Testing nine moments of four fermion modes

The c are fermion operators, and n = c†c. Does any state have these means?
  (a) ⟨n₁⟩ = 0.1, ⟨n₂⟩ = 0.9, ⟨n₁n₂⟩ = 0, ⟨n₂n₃⟩ = 0.2, ⟨n₂n₄⟩ = 0.3, ⟨n₃n₄⟩ = 0, ⟨n₁c†₂c₃⟩ = 0.1, ⟨n₁c†₂c₄⟩ = 0.2, ⟨n₄c†₂c₃⟩ = 0
  (b) ⟨n₁⟩ = 0.44, ⟨n₂⟩ = 0.44, ⟨n₁n₂⟩ = 0.24, ⟨n₂n₃⟩ = 0.36, ⟨n₂n₄⟩ = 0.04, ⟨n₃n₄⟩ = 0.16, ⟨n₁c†₂c₃⟩ = −0.04, ⟨n₁c†₂c₄⟩ = −0.12, ⟨n₄c†₂c₃⟩ = −0.28
  (c) ⟨n₁⟩ = 0.85, ⟨n₂⟩ = 0.9, ⟨n₁n₂⟩ = 0.8, ⟨n₂n₃⟩ = 0.05, ⟨n₂n₄⟩ = 0.05, ⟨n₃n₄⟩ = 0.05, ⟨n₁c†₂c₃⟩ = −0.2, ⟨n₁c†₂c₄⟩ = −0.4, ⟨n₄c†₂c₃⟩ = 0.15
  (d) ⟨n₁⟩ = 0.35, ⟨n₂⟩ = 0.1, ⟨n₁n₂⟩ = 0.05, ⟨n₂n₃⟩ = 0.05, ⟨n₂n₄⟩ = 0.1, ⟨n₃n₄⟩ = 0.8, ⟨n₁c†₂c₃⟩ = 0.35, ⟨n₁c†₂c₄⟩ = −0.15, ⟨n₄c†₂c₃⟩ = −0.2

(a) For A = x₁·n₁c₃ + x₂·n₁c₄ + x₃·n₂c₄ + x₄·c†₂c₄c₃ with real x, every state has ⟨A†A + AA†⟩ = xᵀMx ≥ 0 (the T2 condition). Here Mᵢⱼ is the real part of ⟨Oᵢ†Oⱼ + OⱼOᵢ†⟩, for the operators O in A. The given means are real, so the adjoint of each operator has the same mean:
  M₁₁ = ⟨n₁⟩; M₁₂ = 0; M₁₃ = 0; M₁₄ = ⟨n₁c†₂c₄⟩
  M₂₂ = ⟨n₁⟩; M₂₃ = ⟨n₁n₂⟩; M₂₄ = −⟨n₁c†₂c₃⟩
  M₃₃ = ⟨n₂⟩; M₃₄ = −⟨n₄c†₂c₃⟩
  M₄₄ = ⟨n₂⟩ − ⟨n₂n₃⟩ − ⟨n₂n₄⟩ + ⟨n₃n₄⟩
With the given numbers, M = [[0.1, 0, 0, 0.2], [0, 0.1, 0, −0.1], [0, 0, 0.9, 0], [0.2, −0.1, 0, 0.4]]. No principal 2 × 2 minor is negative. Completing squares,
  10xᵀMx = 9x₃² + (x₁ + 2x₄)² + (x₂ − x₄)² − x₄².

The squared forms are independent, so a negative coefficient makes xᵀMx negative for some x, and no state has these means. For example, A = 2n₁c₃ − n₁c₄ − c†₂c₄c₃ demands 5⟨n₁⟩ + ⟨n₂⟩ − ⟨n₂n₃⟩ − ⟨n₂n₄⟩ + ⟨n₃n₄⟩ − 2⟨n₁c†₂c₃⟩ − 4⟨n₁c†₂c₄⟩ ≥ 0, but 5·0.1 + 0.9 − 0.2 − 0.3 − 2·0.1 − 4·0.2 = −0.1.

(b) With the given numbers, M = [[0.44, 0, 0, −0.12], [0, 0.44, 0.24, 0.04], [0, 0.24, 0.44, 0.28], [−0.12, 0.04, 0.28, 0.2]]. Completing squares,
  25xᵀMx = (1/11)(11x₁ − 3x₄)² + (1/11)(11x₂ + 6x₃ + x₄)² + (1/495)(71x₃ + 45x₄)² − (1216/495)x₃².

No state has these means: A = n₁c₃ + n₁c₄ − 2n₂c₄ + 2c†₂c₄c₃ demands 2⟨n₁⟩ + 8⟨n₂⟩ − 4⟨n₁n₂⟩ − 4⟨n₂n₃⟩ − 4⟨n₂n₄⟩ + 4⟨n₃n₄⟩ − 4⟨n₁c†₂c₃⟩ + 4⟨n₁c†₂c₄⟩ + 8⟨n₄c†₂c₃⟩ ≥ 0, but 2·0.44 + 8·0.44 − 4·0.24 − 4·0.36 − 4·0.04 + 4·0.16 − 4·(−0.04) + 4·(−0.12) + 8·(−0.28) = −0.08.

(c) With the given numbers, M = [[0.85, 0, 0, −0.4], [0, 0.85, 0.8, 0.2], [0, 0.8, 0.9, −0.15], [−0.4, 0.2, −0.15, 0.85]]. Completing squares,
  20xᵀMx = (1/17)(17x₁ − 8x₄)² + (1/17)(17x₂ + 16x₃ + 4x₄)² + (1/34)(10x₃ − 23x₄)² − (111/34)x₄².

No state has these means: A = n₁c₃ − 3n₁c₄ + 3n₂c₄ + 2c†₂c₄c₃ demands 10⟨n₁⟩ + 13⟨n₂⟩ − 18⟨n₁n₂⟩ − 4⟨n₂n₃⟩ − 4⟨n₂n₄⟩ + 4⟨n₃n₄⟩ + 12⟨n₁c†₂c₃⟩ + 4⟨n₁c†₂c₄⟩ − 12⟨n₄c†₂c₃⟩ ≥ 0, but 10·0.85 + 13·0.9 − 18·0.8 − 4·0.05 − 4·0.05 + 4·0.05 + 12·(−0.2) + 4·(−0.4) − 12·0.15 = −0.2.

(d) With the given numbers, M = [[0.35, 0, 0, −0.15], [0, 0.35, 0.05, −0.35], [0, 0.05, 0.1, 0.2], [−0.15, −0.35, 0.2, 0.75]]. Completing squares,
  20xᵀMx = (1/7)(7x₁ − 3x₄)² + (1/2)(x₂ + 2x₃ + 4x₄)² + (1/26)(13x₂ − 18x₄)² − (614/91)x₄².

No state has these means: A = n₁c₄ − 2n₂c₄ + c†₂c₄c₃ demands ⟨n₁⟩ + 5⟨n₂⟩ − 4⟨n₁n₂⟩ − ⟨n₂n₃⟩ − ⟨n₂n₄⟩ + ⟨n₃n₄⟩ − 2⟨n₁c†₂c₃⟩ + 4⟨n₄c†₂c₃⟩ ≥ 0, but 0.35 + 5·0.1 − 4·0.05 − 0.05 − 0.1 + 0.8 − 2·0.35 + 4·(−0.2) = −0.2.